Choosing N-representability conditions beyond P, Q and G: 4 electrons in 6 orbitals of the molecule [Li][BeH] with its Li–Be–H angle at 105°

The molecule BeHLi (SMILES [Li][BeH]), with its Li–Be–H angle set to 105°. It lies in the xy plane. Bond lengths in Å: Li–Be 2.21; Be–H 1.36. We keep 4 electrons in 6 atom-centred combinations of RHF/cc-pVDZ orbitals, and freeze the other 4. They are 1 = sp(Be→H), 2 = s(H), 3 = sp(Li→Be), 4 = sp(Be→Li), 5 = p(Be), 6 = pz(Be).

H = Σ h_pq E_pq + ½ Σ (pq|rs)(E_pq E_rs − δ_qr E_ps), where E_pq = a_p†a_q + b_p†b_q, and a and b annihilate up and down electrons. Our bounds are for this finite model, defined by these rounded integrals, with h_pq = h_qp, (pq|rs) = (qp|rs) = (rs|pq) and all others zero. Repulsion integrals under 4 were replaced by their mean field. All energies are in millihartree.
h11 = −1043, h22 = −1214, h33 = −702, h44 = −1070, h55 = −1035, h66 = −1034, h12 = −317, h13 = −61, h14 = −79, h15 = −5, h23 = −43, h24 = −17, h25 = −30, h34 = −160, h35 = −32, h45 = −39
(11|11) = 442, (11|22) = 395, (11|33) = 198, (11|44) = 345, (11|55) = 363, (11|66) = 369, (22|22) = 807, (22|33) = 172, (22|44) = 256, (22|55) = 285, (22|66) = 294, (33|33) = 232, (33|44) = 233, (33|55) = 199, (33|66) = 204, (44|44) = 461, (44|55) = 357, (44|66) = 365, (55|55) = 391, (55|66) = 342, (66|66) = 384
(12|12) = 12, (13|13) = 7, (14|14) = 25, (15|15) = 43, (16|16) = 48, (24|24) = 7, (25|25) = 4, (34|34) = 6, (35|35) = 11, (36|36) = 6, (45|45) = 49, (46|46) = 56, (56|56) = 23
(11|12) = 12, (11|13) = 19, (11|14) = 29, (11|25) = 4, (11|34) = 4, (11|35) = −8, (11|45) = 19, (22|13) = 24, (22|14) = 28, (22|15) = 4, (22|24) = −27, (22|25) = 19, (22|45) = 23, (33|13) = −10, (33|15) = 14, (33|24) = 6, (33|34) = 15, (33|35) = 19, (33|45) = 15, (44|12) = −13, (44|14) = −10, (44|15) = 29, (44|24) = 24, (44|25) = −8, (44|34) = 13, (44|35) = 6, (44|45) = 15, (55|13) = 14, (55|14) = 9, (55|15) = −10, (55|24) = 11, (55|34) = 9, (55|35) = −12, (55|45) = −12, (66|13) = 11, (66|14) = 18, (66|24) = 7, (66|34) = 8, (66|35) = −5
(12|14) = 5, (12|45) = 5, (13|14) = 4, (13|15) = −5, (14|15) = 9, (14|24) = −8, (14|25) = 4, (14|45) = 20, (15|35) = 12, (15|45) = 20, (16|36) = 8, (16|46) = 30, (16|56) = −8, (24|45) = −6, (35|45) = 12, (36|46) = 9, (46|56) = −10

How cheaply can we bound the energy E of the lowest singlet to within 0.1? The variational 2-RDM (two-electron reduced density matrix) lower bound, or bootstrap, is a semidefinite program. Its unknowns are the one- and two-body moments (expectation values), and it minimizes ⟨H⟩ under conditions that the true state meets. The moments that it finds, the minimizer, need not be those of any state. They can be taken real, and averaged over spin rotations and the changes of orbitals' signs that leave H unchanged. We start with the sum rules ⟨N⟩ = 4, ⟨E_pq N⟩ = 4⟨E_pq⟩ and ⟨S²⟩ = 0, and with ⟨O†O⟩ ≥ 0 for every O that removes two electrons (the P condition), adds two (Q) or moves one (G). At each step we try further conditions, going on to larger ones, up to a limit, if none gains much. We shortlist them by their results, and from that list keep the cheapest that meets the target, or else the cheapest that gains at least nine tenths as much as the best.

For orbital 1, say, α1 = a1†a1, β1 = b1†b1, α1′ = 1 − α1, n1 = E11, S1 is its spin, and s1 and d1 project on single and double occupation. A configuration lists the number of electrons in each orbital. The upper bound comes from a trial state, here the lowest singlet eigenvector, at −3228.874. Its main configurations, with their weights rounded down, are 111100 32.0%, 110200 17.1%, 021100 14.9%, 020200 8.8%, 201100 8.3%, 112000 7.0%. Numbers are computed in floating point unless they are called proved. Proved bounds are rounded outwards. Unproved energies and gains can be off by 1 in their last digit, as we round them so that they add up. Working uses the printed numbers, an expectation value given without working uses the unrounded moments, and a 0 may be a small number rounded.

Step 1. P, Q and G give −3230.955, which leaves a gap of 2.081. We show a few of the moments, rounded, in units of 10⁻⁴. We mostly pick ones that differ a lot from the trial state's, or that a test below depends on.
moment | meaning | trial state | minimizer
d6 | pz(Be) doubly occupied | 84 | 91
S1·S3 | spin correlation of sp(Be→H) and sp(Li→Be) | −31 | −57
S1·S6 | spin correlation of sp(Be→H) and pz(Be) | 0 | 8
S2·S3 | spin correlation of s(H) and sp(Li→Be) | 12 | 39
E41 | an electron from sp(Be→H) to sp(Be→Li) | −359 | −317
E61E36 | electrons from sp(Be→H) to pz(Be) and from pz(Be) to sp(Li→Be) | 20 | −9
E61E64 | electrons from sp(Be→H) to pz(Be) and from sp(Be→Li) to pz(Be) | −262 | −347
Against the trial state, the minimizer changes the terms of H that move no electrons by −2.57. Among the others, it saves most on moving an electron from sp(Be→H) to sp(Be→Li) (−0.82), then two electrons from sp(Be→H) and sp(Be→Li) to pz(Be) (−0.51), then an electron from sp(Be→H) to sp(Li→Be) (−0.38).

To find the numbered tests, we scan thousands of simple inequalities at the minimizer, and pick a few that it breaks, favouring short ones with a large estimated gain.

Erdahl's T2 condition is ⟨O†O + OO†⟩ ≥ 0 for any sum O of products of a creator followed by two annihilators. The three-body terms cancel.
(1) This tests the amplitude for moving an electron from sp(Be→H) to sp(Li→Be) with the T2 operators u = b6†b1a6, v = α6a3 and w = β6a3, writing (u,v) for ⟨u†v + vu†⟩.
(u,u) = ⟨β1α6β6′ + β1′α6′β6⟩ = ⟨β6 + β1α6 − β1β6 − α6β6⟩ = 97 + 36 − 41 − 91 = 1
(v,v) = ⟨α3α6 + α3′α6⟩ = ⟨α6⟩ = 97
(w,w) = ⟨α3β6 + α3′β6⟩ = ⟨β6⟩ = 97
(u,v) = ⟨−a3†b6†b1a6⟩ = 9
(u,w) = ⟨a3†b6†b1a6⟩ = −9
(v,w) = ⟨α6β6⟩ = 91
For O = 2u − v + w, (O,O) = 4(1) + 97 + 97 − 4(9) + 4(−9) − 2(91) = −56, which is impossible. The trial state gives 0.

(2) The spin of sp(Be→H) can couple to pz(Be) only while that holds one electron, and S1·S6 is −¾ in a singlet and ¼ in a triplet. So S1·S6 ≤ ¼ s6.
⟨¼ s6 − S1·S6⟩ = ¼(12) − 8 = −5, which is impossible. The trial state gives 0.

T1 is like T2, but for products of three annihilators. T2′ extends T2 by letting each of its two squares add its own single annihilators, on any of the same orbitals, to O. Braces limit O to some orbitals. Three sets in braces give the orbitals for each of O's three factors. Doublet or quartet limits O to that spin. We can ask that a few orbitals have a positive reduced density matrix, with only the electron numbers and spins that the other orbitals can complete. Its higher moments are new unknowns, shared with any other condition on those orbitals. The Brillouin conditions are ⟨[H, E_pq]⟩ = 0, which holds in any eigenstate.
A condition's cost is its number of Lagrange multipliers: one for an equation or inequality, and r(r + 1)/2 for each spin block with r rows, which makes 2034 for P, Q and G. Its least eigenvalue is that of its matrix at the current minimizer, in the moments' units, with a row for each distinct product of operators. Its gain is the rise in the bound when we add it and solve again. A density matrix has a row for each allowed state. Higher moments are chosen to make the least eigenvalue as large as possible, even where kept conditions share them.
To search for good orbitals for a type of condition, we estimate the gains of many choices, solve with up to three of the most promising, and list the best. Other candidates may just take the orbitals of a numbered test. In all we solve with 15 conditions, and list 8.
condition | cost | least eigenvalue | gain
(1) alone | 1 | – | 0.036
(1) with any coefficients | 6 | −9.2 | 0.036
Brillouin conditions | 15 | – | 0.000
(2) for every choice of orbitals | 30 | – | 0.016
quartet T2 on {1,2,3} | 45 | −8.6 | 0.087
T2′ on {1,6} | 81 | −4.0 | 0.006
density matrix of {1,2,4} | 91 | −3.0 | 0.824
doublet T1 on {1,2}{1,2,4}{2,3,4,5} | 300 | −11 | 0.102
Nothing comes from the Brillouin conditions, since P, Q and G are the same in any orbitals, so that no rotation of the minimizer can lower its energy. We keep the density matrix of {1,2,4}, and the gap falls to 1.257.

Step 2.
moment | meaning | trial state | minimizer
d6 | pz(Be) doubly occupied | 84 | 91
S1·S3 | spin correlation of sp(Be→H) and sp(Li→Be) | −31 | −49
S2·S3 | spin correlation of s(H) and sp(Li→Be) | 12 | 28
S3·S6 | spin correlation of sp(Li→Be) and pz(Be) | 0 | −8
E41 | an electron from sp(Be→H) to sp(Be→Li) | −359 | −331

(3) The spin of pz(Be) can't pair fully with s(H), sp(Li→Be) and sp(Be→Li) at once. They have spin j ≤ 3/2, and its product with a spin ½ is at least −(j + 1)/2. So S6·(S2 + S3 + S4) ≥ −(5/4) s6.
⟨(5/4) s6 + S2·S6 + S3·S6 + S4·S6⟩ = (5/4)(8) + (−4) + (−8) + (−4) = −6, which is impossible. The trial state gives 0.

(4) W = S3·S6 − 3 S1·S6 vanishes unless pz(Be) has an unpaired electron. If only orbital 3 has one too, W ≥ −¾, and if only 1 has, W ≥ −¾. If both have, W is −½ in the quartet and ½ ± ½√13 in the doublets. So, rounding down, W ≥ −(11/8) s6.
⟨(11/8) s6 + S3·S6 − 3 S1·S6⟩ = (11/8)(8) + (−8) − 3(6) = −15, which is impossible. The trial state gives 0.

We solve with 16 conditions, and list 9.
condition | cost | least eigenvalue | gain
(3) alone | 1 | – | 0.008
Brillouin conditions | 15 | – | 0.033
T2′ on {1,6} | 81 | −3.7 | 0.006
density matrix of {1,3,6} | 91 | −0.98 | 0.023
density matrix of {1,2,3} | 91 | −1.1 | 0.232
(4) for every choice of orbitals | 120 | – | 0.011
doublet T1 on {1,2}{1,2,4}{2,3,4,5} | 300 | −5.0 | 0.016
quartet T2 on {1,2,3,4} | 300 | −21 | 0.278
doublet T1 on {1,2,4}{1,2,4}{2,3,4,5} | 351 | −5.2 | 0.017
The last addition has raised the gain of the Brillouin conditions from 0.000 to 0.033. We keep quartet T2 on {1,2,3,4}, and the gap falls to 0.979.

Step 3.
moment | meaning | trial state | minimizer
d6 | pz(Be) doubly occupied | 84 | 88
n5 | electrons in p(Be) | 254 | 298
S2·S5 | spin correlation of s(H) and p(Be) | −4 | −17
S2·S6 | spin correlation of s(H) and pz(Be) | 0 | −5
E61E64 | electrons from sp(Be→H) to pz(Be) and from sp(Be→Li) to pz(Be) | −262 | −327

(5) The spin of pz(Be) can't pair fully with s(H) and sp(Li→Be) at once. They have spin j ≤ 1. So S6·(S2 + S3) ≥ −s6.
⟨s6 + S2·S6 + S3·S6⟩ = 5 + (−5) + (−4) = −4, which is impossible. The trial state gives 0.

We solve with 22 conditions, and list 10.
condition | cost | least eigenvalue | gain
(5) for every choice of orbitals | 60 | – | 0.007
T2′ on {5,6} | 81 | −3.0 | 0.003
density matrix of {1,4,6} | 91 | −0.74 | 0.025
density matrix of {1,2,3} | 91 | −0.71 | 0.101
density matrix of {2,3,6} | 91 | −0.23 | 0.009
doublet T1 on {1,2,4,5} | 210 | −1.7 | 0.004
quartet T2 on {1,2,4,5} | 300 | −13 | 0.120
density matrix of {1,2,4,5} | 507 | −1.4 | 0.509
T2 on {3,4,5}†{1,5}{1,2,4} | 681 | −9.1 | 0.082
T1 on {1,2,3,4,5} | 875 | −6.4 | 0.074
We keep the density matrix of {1,2,4,5}, and the gap falls to 0.470.

Step 4. The unit is now 10⁻⁵.
moment | meaning | trial state | minimizer
S1·S3 | spin correlation of sp(Be→H) and sp(Li→Be) | −308 | −388
S2·S5 | spin correlation of s(H) and p(Be) | −37 | −106
E51 | an electron from sp(Be→H) to p(Be) | −1258 | −1801
E61E46 | electrons from sp(Be→H) to pz(Be) and from pz(Be) to sp(Be→Li) | 261 | −13
E63E46 | electrons from sp(Li→Be) to pz(Be) and from pz(Be) to sp(Be→Li) | −91 | 110
Against the trial state, the minimizer changes the terms of H that move no electrons by −0.54. Among the others, it saves most on moving an electron from sp(Be→H) to p(Be) (−0.31), then an electron from sp(Be→H) to sp(Be→Li) (−0.30), then a pair from sp(Be→H) to p(Be) (−0.11).

(6) This tests the amplitude for moving an electron from sp(Be→H) to sp(Be→Li) with the T2 operators u = b6†a1a6, v = b6†a3a6 and w = b6†a4a6.
(u,u) = ⟨α1α6β6′ + α1′α6′β6⟩ = ⟨β6 + α1α6 − α1β6 − α6β6⟩ = 892 + 310 − 296 − 857 = 49
(v,v) = ⟨α3α6β6′ + α3′α6′β6⟩ = ⟨β6 + α3α6 − α3β6 − α6β6⟩ = 892 + 55 − 79 − 857 = 11
(w,w) = ⟨α4α6β6′ + α4′α6′β6⟩ = ⟨β6 + α4α6 − α4β6 − α6β6⟩ = 892 + 42 − 56 − 857 = 21
(u,v) = ⟨a3†a1α6 − a3†a1β6⟩ = −60 − (−95) = 35
(u,w) = ⟨a4†a1α6 − a4†a1β6⟩ = −38 − (−83) = 45
(v,w) = ⟨a4†a3α6 − a4†a3β6⟩ = −20 − 15 = −35
For O = u − v − w, (O,O) = 49 + 11 + 21 − 2(35) − 2(45) + 2(−35) = −149, which is impossible. The trial state gives 0.

We solve with 12 conditions, and list 7.
condition | cost | least eigenvalue | gain
(6) with any coefficients | 6 | −51 | 0.040
Brillouin conditions | 15 | – | 0.017
T2 on {6}†{6}{1,3,4} | 27 | −61 | 0.053
quartet T2 on {1,2,4,5} | 300 | 0.94 | 0.000
quartet T2 on {1,3,4,6} | 300 | −56 | 0.047
density matrix of {1,2,3,4} | 507 | −11 | 0.308
T2′ on {1,4,6} | 606 | −59 | 0.025
The last addition has cut the gain of quartet T2 on {1,2,4,5} from 0.120 to 0.000. We keep the density matrix of {1,2,3,4}, and the gap falls to 0.162.

Step 5.
moment | meaning | trial state | minimizer
d6 | pz(Be) doubly occupied | 837 | 855
n5n6 | electrons in p(Be) times electrons in pz(Be) | 6 | 119
S2·S5 | spin correlation of s(H) and p(Be) | −37 | −69
S5·S6 | spin correlation of p(Be) and pz(Be) | 0 | 15
E61E64 | electrons from sp(Be→H) to pz(Be) and from sp(Be→Li) to pz(Be) | −2619 | −2848

(7) W = S2·S6 − 3 S5·S6 vanishes unless pz(Be) has an unpaired electron. If only orbital 2 has one too, W ≥ −¾, and if only 5 has, W ≥ −¾. If both have, W is −½ in the quartet and ½ ± ½√13 in the doublets. So, rounding down, W ≥ −(11/8) s6.
⟨(11/8) s6 + S2·S6 − 3 S5·S6⟩ = (11/8)(15) + (−12) − 3(15) ≈ −36, which is impossible. The trial state gives 0.

We solve with 20 conditions, and list 11.
condition | cost | least eigenvalue | gain
T2 on {6}†{6}{1,3,4} | 27 | −13 | 0.007
T2′ on {5,6} | 81 | −14 | 0.004
density matrix of {4,5,6} | 91 | −2.2 | 0.011
(7) for every choice of orbitals | 120 | – | 0.006
quartet T2 on {2,3,4,6} | 300 | −9.4 | 0.009
T2′ on {6}†{4,6}{1,2,5,6} | 353 | −24 | 0.013
density matrix of {2,4,5,6} | 507 | −1.6 | 0.039
T1 on {1,2,4,5,6} | 875 | −2.0 | 0.000
doublet T1 | 2485 | −18 | 0.014
all of T1 | 2695 | −18 | 0.014
quartet T2 | 4095 | −36 | 0.092
We keep quartet T2, and the gap falls to 0.070.

These five additions cost 5500, and meet the target. Leaving out each addition in turn would lose 0.000, 0.000, 0.045, 0.069 and 0.092. So quartet T2 on {1,2,3,4}, the costliest that the target can spare, could now be dropped, which would save 300 and leave a gap of 0.070. For comparison, P, Q and G would leave 1.226 with all of T1 at a cost of 2695, or 0.019 with all of T2′ at a cost of 30201.

For the conditions that we kept, the Lagrange multipliers write H as a constant plus terms with nonnegative expectation values (a sum-of-squares certificate, too long to print). Rounding them and the trial state, checking in exact arithmetic and rounding the result outwards proves −3228.945 ≤ E ≤ −3228.874.
Evaluating the certificate in the trial state shows where the remaining gap is, rounded so as to add up: 0.004 in P, 0.027 in Q, 0.024 in G, 0.003 in the density matrix of {1,2,4,5}, 0.003 in the density matrix of {1,2,3,4} and 0.009 in quartet T2. The other conditions have under 0.001 each.